The ground-state spin of Ni₁₁ as a ring of 11 with third-neighbour bonds

All 11 sites are Ni²⁺ (s = 1). H = Σ J Sᵢ·Sⱼ over 22 bonds (model values, cm⁻¹):
J = 12 on 1–2, 1–11, 2–3, 3–4, 4–5, 5–6, 6–7, 7–8, 8–9, 9–10, 10–11
J = −4 on 1–4, 1–9, 2–5, 2–10, 3–6, 3–11, 4–7, 5–8, 6–9, 7–10, 8–11
Without diagonalizing, which total spin from 0 to 11 has the least energy E(S)? M is the total Sᶻ.

Bounds are rounded outwards (lower ones down, upper ones up). Differences and the percentage come from the printed bounds.

Lieb–Mattis fails on the loop 1–2–3–4–1, with its 3 antiferromagnetic bonds. A best collinear state turns 2, 4, 7, 10 down and frustrates 1–4, 1–11, 2–5, 5–6, 8–9, for an energy −176 + 2×44 = −88 and |M| = 3. Others tie with it at |M| = 1. A matrix-product state certifies E(0) ≤ −173.31. Any sector with a lower bound above that is out.

Split H − 48M into solvable pieces, whose minima add up to a lower bound. S(A) sums the spins on the sites A, and a ⊗ b → c gives the sizes of two spins and of their sum. M′ is a piece's own M:
  12 S₁·S₂ − 24M′ is least at 1 ⊗ 1 → 1: 12×(−1) − 24×1 = −36; likewise S₁·S₁₁, S₂·S₃, S₃·S₄, S₄·S₅, S₅·S₆, S₆·S₇, S₇·S₈, S₈·S₉, S₉·S₁₀ and S₁₀·S₁₁
  −4 S₁·S₄ is least at 1 ⊗ 1 → 2: 4×(−1) = −4; likewise S₁·S₉, S₂·S₅, S₂·S₁₀, S₃·S₆, S₃·S₁₁, S₄·S₇, S₅·S₈, S₆·S₉, S₇·S₁₀ and S₈·S₁₁
The pieces' fields total 2×24 = 48 on every site. The sum is −11×36 − 11×4 = −440, so at M = S, E(S) ≥ −440 + 48S. That reaches −173.31 at S ≈ 5.56, and excludes S ≥ 6.

A moment bound minimizes ⟨H⟩ requiring only ⟨O†O⟩ ≥ 0 for spin polynomials O of a given degree (at degree 3, scalars and vectors on connected sites), and that S² acts as S(S+1) in the moments used. Optimality adds two facts about a sector's lowest state: ⟨[H, Sᵢ·Sⱼ×Sₖ]⟩ = 0, and ⟨[O, [H, O]]⟩ ≥ 0 for O = Σ c Sᵢ·Sⱼ. Certified bounds on E(S) (costs are for S = 0), with a dash where one wasn't run:
S | multiplets | degree 1 (5 moments, <0.1 s) ≥ | degree 2 (95, <0.1 s) ≥ | + optimality (95, 0.1 s) ≥ | + degree 3 (813, 2 s) ≥ | trial ≤
0 | 1585 | −246.92 | −176.90 | −176.49 | −173.62 | −173.31
1 | 4213 | −243.42 | −173.70 | −173.17 | −169.47 | −163.56
2 | 5500 | −236.43 | −166.86 | – | – | –
3 | 5313 | −225.95 | −155.82 | – | – | –
4 | 4125 | −211.97 | −140.19 | – | – | –
5 | 2640 | −194.49 | −119.81 | – | – | –
The spins not listed are already excluded.

Degree 1 removes none; degree 2 removes S = 2 to 5; optimality removes S = 1. E(0) is enclosed to 0.31 cm⁻¹ (0.18% of 173.31). So the ground state has S = 0, and not the collinear 1 or 3. The lowest level of another spin lies between −169.47 + 173.31 = 3.84 and −163.56 + 173.62 = 10.06 cm⁻¹ higher.

Uncertified, symmetrized ⟨Sᵢ·Sⱼ⟩ at S = 0 in the last relaxation (trial state in brackets), for one bond of each symmetry class: −1.26 (−1.27) on 1–2, 0.17 (0.13) on 1–4.